Ground state of a quantum graph with four independent loops and five Dirichlet ends

The wires are AB, AC, AD, BE, CD, EF, EG, FG, FH, GI, HI, HK, IJ, JK, BO, CO, DO, JO, KO of length 1. On each, the Hamiltonian is −d²/dx². At an end marked O, ψ = 0. At the vertices A to K, ψ is continuous and its outgoing slopes add up to zero. Bound the lowest level λ₁.

Bounds are rounded outwards (lower ones down, upper ones up), and the tabulated energies are rounded up. Gaps come from the printed bounds.

The total length is 19, and every point has two routes to O that share no wire, so rearrangement onto an interval gives λ₁ ≥ π²/361 ≥ 0.0273.

The torsion function w solves −w″ = 1. Its vertex values, named after the vertices, obey Σ(own − neighbour's)/ℓ = Σℓ/2, summed over a vertex's wires, of lengths ℓ:

6A − 2B − 2C − 2D = 3
−2A + 6B − 2E = 3
−2A + 6C − 2D = 3
−2A − 2C + 6D = 3
−2B + 6E − 2F − 2G = 3
−2E + 6F − 2G − 2H = 3
−2E − 2F + 6G − 2I = 3
−2F + 6H − 2I − 2K = 3
−2G − 2H + 6I − 2J = 3
−2I + 6J − 2K = 3
−2H − 2J + 6K = 3

So (A, B, C, D, E, F, G, H, I, J, K) = (150, 168, 108, 108, 288, 315, 315, 276, 276, 171, 171)/44.

wire | ℓ | w, with x from the first end | maximum | ∫w | ∫w²
AB | 1 | 75/22 + 10x/11 − x²/2 | 3.822 at x = 10/11 | 122/33 | 13.68
AC | 1 | 75/22 − 5x/11 − x²/2 | 75/22 at A | 3.015 | 9.17
AD | 1 | 75/22 − 5x/11 − x²/2 | 75/22 at A | 3.015 | 9.17
BE | 1 | 42/11 + 71x/22 − x²/2 | 72/11 at E | 5.265 | 28.34
CD | 1 | 27/11 + x/2 − x²/2 | 2.580 at x = 1/2 | 2.538 | 6.44
EF | 1 | 72/11 + 49x/44 − x²/2 | 315/44 at F | 6.936 | 48.14
EG | 1 | 72/11 + 49x/44 − x²/2 | 315/44 at G | 6.936 | 48.14
FG | 1 | 315/44 + x/2 − x²/2 | 7.284 at x = 1/2 | 239/33 | 52.45
FH | 1 | 315/44 − 17x/44 − x²/2 | 315/44 at F | 6.799 | 46.30
GI | 1 | 315/44 − 17x/44 − x²/2 | 315/44 at G | 6.799 | 46.30
HI | 1 | 69/11 + x/2 − x²/2 | 6.398 at x = 1/2 | 6.356 | 40.40
HK | 1 | 69/11 − 83x/44 − x²/2 | 69/11 at H | 5.163 | 27.13
IJ | 1 | 69/11 − 83x/44 − x²/2 | 69/11 at I | 5.163 | 27.13
JK | 1 | 171/44 + x/2 − x²/2 | 4.011 at x = 1/2 | 131/33 | 15.76
BO | 1 | 42/11 − 73x/22 − x²/2 | 42/11 at B | 1.992 | 5.19
CO | 1 | 27/11 − 43x/22 − x²/2 | 27/11 at C | 1.311 | 2.22
DO | 1 | 27/11 − 43x/22 − x²/2 | 27/11 at D | 1.311 | 2.22
JO | 1 | 171/44 − 149x/44 − x²/2 | 171/44 at J | 2.027 | 5.37
KO | 1 | 171/44 − 149x/44 − x²/2 | 171/44 at K | 2.027 | 5.37

For a positive function, the least value of −w″/w is a lower bound (Barta), so λ₁ ≥ 1/max w ≥ 0.1372. As a trial state, w gives λ₁ ≤ ∫w/∫w² ≈ 81.56/438.9, at most 0.1859.

Grounding one more vertex (ψ = 0 there) gives a lowest level of at most λ₂. The new torsion function peaks at 6.554 for A, 43/8 for B, 6.971 for C, 6.971 for D, 25/8 for E, 2.453 for F, 2.453 for G, 3.344 for H, 3.344 for I, 5.262 for J and 5.262 for K. With F grounded it has A = 2055/838, B = 798/419, C = 828/419, D = 828/419, E = 738/419, G = 1575/838, H = 786/419, I = 996/419, J = 786/419, K = 1467/838 and peaks on AC and on AD, so Barta gives λ₂ ≥ 0.407.

The energy of w is 81.56/438.9 ≈ 0.18583, and its variance is 19/438.9 − 0.18583² ≈ 0.00876. Temple's bound is 0.18583 − 0.00876/(0.407 − 0.18583), so λ₁ ≥ 0.1462, above Barta's 0.1372. Each further step solves −v″ = w and replaces w by v. The table gives its energy and variance, and Temple's bound both with λ₂ ≥ 0.407 and with λ₂ ≥ 0.561, which an exact count of levels proves.

step | upper | variance | lower, with 0.407 | with 0.561 | smaller gap/upper | time so far
1 | 0.18583 | 0.00876 | 0.1462 | 0.1624 | 13% | <1 ms
2 | 0.176534 | 0.000345 | 0.17503 | 0.17563 | 0.51% | 3 ms
3 | 0.175799 | 2.97×10⁻⁵ | 0.175670 | 0.175721 | 0.044% | 7 ms
4 | 0.17573141 | 2.8×10⁻⁶ | 0.1757193 | 0.1757241 | 0.0042% | 10 ms